An angle-dependent inverse-square term in three dimensions

(a) In polar coordinates in three dimensions, let K = −∇² − 2/r + V(θ)/r² with V = 1 − 4 cos θ − 9 cos²θ + 2 cos³θ (ħ²/2m = 1). Decide whether K is bounded below on states with L_z = 2, and if so enclose its lowest energy E₀ there.
(b) As in (a), with V = 1 − 4 cos θ − 9 cos²θ + 4 cos³θ.
(c) As in (a), with V = 1 − 4 cos θ − 9 cos²θ + 9 cos³θ.

Bounds are rounded outwards (lower ones down, upper ones up). Gaps and percentages come from the rounded numbers as printed.

(a) Let Λ be the lowest level with L_z = 2 of the angular operator H = L² + V. The radial problem has Λ/r², so by Hardy's inequality K is bounded below in this sector if Λ > −1/4, and not if Λ < −1/4. Writing ψ = f(θ) sin²θ e^(2iϕ) turns H into −Δ + V on f, where Δf = f″ + 5f′ cot θ, with weight sin⁵θ, and V gains the constant 6. With c = cos θ ∈ [−1, 1] and the constant 6 included, V = 2c³ − 9c² − 4c + 7.

For real W(θ), integrating ‖f′ + Wf‖² by parts gives H = A†A + U, with A = d/dθ + W and U = V + div W − W², where div W = W′ + 5W cot θ. As A†A ≥ 0, Λ ≥ inf U, and a number lies under U if the difference can be written with no negative term. With W = (bc + a) sin θ, U = b²c⁴ + (2ab + 2)c³ + (a² − b² + 7b − 9)c² + (−2ab + 6a − 4)c − a² − b + 7, and inf U is largest near a = 0.628 and b = 1.39. For W = (3c/2 + 3/4) sin θ,
  div W = 21c²/2 + 9c/2 − 3/2 and W² = −9c⁴/4 − 9c³/4 + 27c²/16 + 9c/4 + 9/16
  U = 9c⁴/4 + 17c³/4 − 3c²/16 − 7c/4 + 79/16
  U − 9/2 = 9c⁴/4 + 17c³/4 − 3c²/16 − 7c/4 + 7/16 = (c + 1)[(c − 1/3)²(9c/4 + 423/128) + (25/128)(c − 3/5)²] ≥ 0
so Λ ≥ 9/2 = 4.5.

Take f = 1 + c + c², so that f′ = (−2c − 1) sin θ. Averaging over the normalized measure, ⟨cⁿ⁺²⟩/⟨cⁿ⟩ = (n + 1)/(n + 7) and odd moments vanish, so ⟨c²⟩ = 1/7, ⟨c⁴⟩ = 1/21 and ⟨c⁶⟩ = 5/231. Then
  norm = ⟨c⁴ + 2c³ + 3c² + 2c + 1⟩ = 1/21 + 3/7 + 1 = 31/21
  kinetic = ⟨−4c⁴ − 4c³ + 3c² + 4c + 1⟩ = −4/21 + 3/7 + 1 = 26/21
  potential = ⟨2c⁷ − 5c⁶ − 16c⁵ − 24c⁴ − 14c³ + 4c² + 10c + 7⟩ = −25/231 − 8/7 + 4/7 + 7 = 1460/231
and Λ ≤ (26/21 + 1460/231)/(31/21) = 1746/341 < 5.12024.

So K is bounded below in this sector. Its Friedrichs extension has E₀ = −4/(1 + 2√(Λ + 1/4))², which increases with Λ: E₀ ≥ −4/(1 + 2√(19/4))² = −4/(1 + √19)² > −0.13929 and E₀ ≤ −4/(1 + 2√(7325/1364))² < −0.12598.

So −0.13929 ≤ E₀ ≤ −0.12598, a gap of 11% of the binding energy. Numerically (uncertified) E₀ ≈ −0.126415. On the same scale the lower bound misses it by 10%, and the upper by 0.34%.

(b) With c = cos θ ∈ [−1, 1] and the constant 6 included, V = 4c³ − 9c² − 4c + 7.

With W = (bc + a) sin θ, U = b²c⁴ + (2ab + 4)c³ + (a² − b² + 7b − 9)c² + (−2ab + 6a − 4)c − a² − b + 7, and inf U is largest near a = 0.439 and b = 1.53. For W = (7c/4 + 1/2) sin θ,
  div W = 49c²/4 + 3c − 7/4 and W² = −49c⁴/16 − 7c³/4 + 45c²/16 + 7c/4 + 1/4
  U = 49c⁴/16 + 23c³/4 + 7c²/16 − 11c/4 + 5
  U − 17/4 = 49c⁴/16 + 23c³/4 + 7c²/16 − 11c/4 + 3/4 = (c − 1/3)²[(c + 1)(49c/16 + 227/48) + 9/16] + (35/216 − 19c/216) ≥ 0
so Λ ≥ 17/4 = 4.25.

Take f = 1 + c/2 + c², so that f′ = (−2c − 1/2) sin θ. Averaging over the normalized measure, ⟨cⁿ⁺²⟩/⟨cⁿ⟩ = (n + 1)/(n + 7) and odd moments vanish, so ⟨c²⟩ = 1/7, ⟨c⁴⟩ = 1/21 and ⟨c⁶⟩ = 5/231. Then
  norm = ⟨c⁴ + c³ + 9c²/4 + c + 1⟩ = 1/21 + 9/28 + 1 = 115/84
  kinetic = ⟨−4c⁴ − 2c³ + 15c²/4 + 2c + 1/4⟩ = −4/21 + 15/28 + 1/4 = 25/42
  potential = ⟨4c⁷ − 5c⁶ − 4c⁵ − 53c⁴/4 − 7c³ + 11c²/4 + 3c + 7⟩ = −25/231 − 53/84 + 11/28 + 7 = 1537/231
and Λ ≤ (25/42 + 1537/231)/(115/84) = 6698/1265 < 5.2949.

So K is bounded below in this sector. Its Friedrichs extension has E₀ = −4/(1 + 2√(Λ + 1/4))², which increases with Λ: E₀ ≥ −4/(1 + 2√(9/2))² = −4/(1 + 3√2)² > −0.1456 and E₀ ≤ −4/(1 + 2√(28057/5060))² < −0.1227.

So −0.1456 ≤ E₀ ≤ −0.1227, a gap of 19% of the binding energy. Numerically (uncertified) E₀ ≈ −0.12320. On the same scale the lower bound misses it by 18%, and the upper by 0.41%.

(c) With c = cos θ ∈ [−1, 1] and the constant 6 included, V = 9c³ − 9c² − 4c + 7.

With W = (bc² + ac) sin θ, U = b²c⁶ + 2abc⁵ + (a² − b²)c⁴ + (−2ab + 8b + 9)c³ + (−a² + 7a − 9)c² − (2b + 4)c + 7 − a, and inf U is largest near a = 1.82 and b = −1.49. For W = (5c/3 − 4c²/3) sin θ,
  div W = −32c³/3 + 35c²/3 + 8c/3 − 5/3 and W² = −16c⁶/9 + 40c⁵/9 − c⁴ − 40c³/9 + 25c²/9
  U = 16c⁶/9 − 40c⁵/9 + c⁴ + 25c³/9 − c²/9 − 4c/3 + 16/3
  U − 59/12 = (c − 1/2)²(1 − c)[(c + 1/2)²(8/3 − 16c/9) + (7c/9 + 1)] + c²/12 ≥ 0
so Λ ≥ 59/12 > 4.91666.

Take f = 1 + c/4 + c², so that f′ = (−2c − 1/4) sin θ. Averaging over the normalized measure, ⟨cⁿ⁺²⟩/⟨cⁿ⟩ = (n + 1)/(n + 7) and odd moments vanish, so ⟨c²⟩ = 1/7, ⟨c⁴⟩ = 1/21 and ⟨c⁶⟩ = 5/231. Then
  norm = ⟨c⁴ + c³/2 + 33c²/16 + c/2 + 1⟩ = 1/21 + 33/112 + 1 = 451/336
  kinetic = ⟨−4c⁴ − c³ + 63c²/16 + c + 1/16⟩ = −4/21 + 9/16 + 1/16 = 73/168
  potential = ⟨9c⁷ − 9c⁶/2 + 161c⁵/16 − 145c⁴/16 − c³/4 + 55c²/16 − c/2 + 7⟩ = −15/154 − 145/336 + 55/112 + 7 = 919/132
and Λ ≤ (73/168 + 919/132)/(451/336) = 27338/4961 < 5.51059.

So K is bounded below in this sector. Its Friedrichs extension has E₀ = −4/(1 + 2√(Λ + 1/4))², which increases with Λ: E₀ ≥ −4/(1 + 2√(31/6))² = −4/(1 + √186/3)² > −0.13005 and E₀ ≤ −4/(1 + 2√(114313/19844))² < −0.11889.

So −0.13005 ≤ E₀ ≤ −0.11889, a gap of 9.3% of the binding energy. Numerically (uncertified) E₀ ≈ −0.119373. On the same scale the lower bound misses it by 8.9%, and the upper by 0.40%.